Enclosing the natural occupation numbers of InF

InF has a bond of 2.01 Å, with z pointing from In to F. Ĥ is the Coulomb Hamiltonian of 10 electrons (20 more are frozen) in 8 orbitals: 5σ² 6σ² 3π⁴ 7σ² of Hartree–Fock (RHF) in def2-TZVP (whose core potential replaces a further 28 electrons, not counted in the labels), and the span of their 3 most occupied MP2 natural virtuals. Its rounded integrals define a finite-basis problem, not the continuum one. Energies are in mEh, with totals counted from E(RHF) = −288.756 Eh. The Fock levels are 5σ −1019, 6σ −574, 3π −535, 7σ −353, 4π 727 and 8σ 807. Percentages are uncertified weights of vectors in excitations i → a of the RHF determinant (only the largest are listed).

ψ is the lowest of 328 ¹A₁ states (in C₂v), and n₁ ≥ … ≥ n₈ are the eigenvalues of its spin-summed one-electron density matrix. Given sharp floors L under its energy and β under the next level, bound them from the energies E and occupations of trial states φ: configuration interaction truncated by excitation rank. Bounds are rounded outwards. Widths are taken from the printed bounds; other table entries, intermediate steps and diagnostics use unrounded values.

As an exception, sums of occupations come from their rounded bounds. The margin (±) from Weyl's inequality is rounded up.

The second ¹A₁ level (97% 3π → 4π), rounded down, is β = 731. A verified Cholesky factorization of Ĥ − β plus a rank-one term proves that only ψ lies below it (this step needs the whole matrix, and is not timed below). A converged Temple bound gives L ≈ −84.829. By Eckart, the angle between φ and ψ has sin²θ ≤ (E − L)/(β − L). Half of any orbital's occupation is a probability, sin²α, and no measurement separates two states by more than their angle, so α moves by at most θ. By min–max this holds for each n_k.

CISD lies 3.9944 above L, so θ ≤ arcsin √(3.9944/815.829) ≈ 0.07003. Its n₆ = 0.0209 has α = 0.1024, so ψ's lies between 2 sin²(0.1024 − θ) and 2 sin²(0.1024 + θ), in [0.002, 0.059]. Its n₅ = 1.9796 has α = 1.4695, so ψ's lies between 2 sin²(1.4695 − θ) and 2 sin²(1.4695 + θ), in [1.941, 1.999]. Weyl's inequality with the trace distance gives only n₆ = 0.0209 ± 0.140, which does not even prove it positive. The last column divides by the uncertified true n₆ = 0.0237.
φ | dimension | ms to find φ | E − L | θ ≤ | true θ (uncertified) | n₅ of φ | of ψ | n₆ of φ | of ψ | width/n₆
RHF | 1 | <0.1 | 84.8 | 0.329 | 0.18 | 2 | [1.792, 2] | 0 | [0, 0.208] | 8.8
CISD | 44 | 0.2 | 3.99 | 0.0701 | 0.031 | 1.9796 | [1.941, 1.999] | 0.0209 | [0.002, 0.059] | 2.4
CISDT | 127 | 0.6 | 2.39 | 0.0543 | 0.024 | 1.9786 | [1.950, 1.996] | 0.0219 | [0.005, 0.051] | 1.9
CISDTQ | 251 | 2 | 0.184 | 0.0151 | 0.0057 | 1.9770 | [1.970, 1.983] | 0.0235 | [0.017, 0.031] | 0.59
CISDTQ5 | 309 | 3 | 0.00372 | 0.00214 | 0.00077 | 1.9768 | [1.9758, 1.9778] | 0.0237 | [0.0228, 0.0247] | 0.080

With CISDTQ5's θ ≤ 0.00214:
occupation | φ's natural orbital | in φ | α | in ψ
n₁ | 99% 5σ | 1.9999 | 1.5656 | [1.999891, 1.999981]
n₂ | 83% 7σ | 1.9987 | 1.5451 | [1.99845, 1.99890]
n₃, n₄ | 100% 3π | 1.9792 | 1.4686 | [1.9783, 1.9801]
n₅ | 82% 6σ | 1.9768 | 1.4629 | [1.9758, 1.9778]
n₆ | 100% 8σ | 0.0237 | 0.1092 | [0.0228, 0.0247]
n₇, n₈ | 100% 4π | 0.0212 | 0.1032 | [0.0203, 0.0221]

The weak occupations, from n₆ on, add up to [0.0634, 0.0689], while 10 less the others gives [0.0631, 0.0693]. Between 0.02 and 1.98, a common rule for choosing active orbitals, lie n₅ to n₈, and n₃ and n₄ remain undecided. Lowering L by 0.1 would widen n₆ to [0.0191, 0.0289], by 1 to [0.010, 0.042] and by 10 to [0, 0.095].

Varying In–F, with new orbitals, CISDTQ5 gives:
In–F | E − L | β − L | θ ≤ | n₅ of φ | of ψ | n₆ of φ | of ψ
1.70 Å | 0.00206 | 784 | 0.00163 | 1.9819 (6σ) | [1.9812, 1.9826] | 0.0191 (4π) | [0.0185, 0.0198]
2.01 Å | 0.00372 | 816 | 0.00214 | 1.9768 (6σ) | [1.9758, 1.9778] | 0.0237 (8σ) | [0.0228, 0.0247]
2.40 Å | 0.00625 | 746 | 0.00290 | 1.9722 (6σ) | [1.9708, 1.9736] | 0.0286 (8σ) | [0.0272, 0.0300]
2.70 Å | 0.00858 | 704 | 0.00350 | 1.9707 (7σ) | [1.9689, 1.9724] | 0.0301 (8σ) | [0.0284, 0.0319]
3.20 Å | 0.0128 | 694 | 0.00430 | 1.9712 (7σ) | [1.9690, 1.9732] | 0.0294 (8σ) | [0.0273, 0.0315]

So n₆ rises at each step up to 2.40 Å.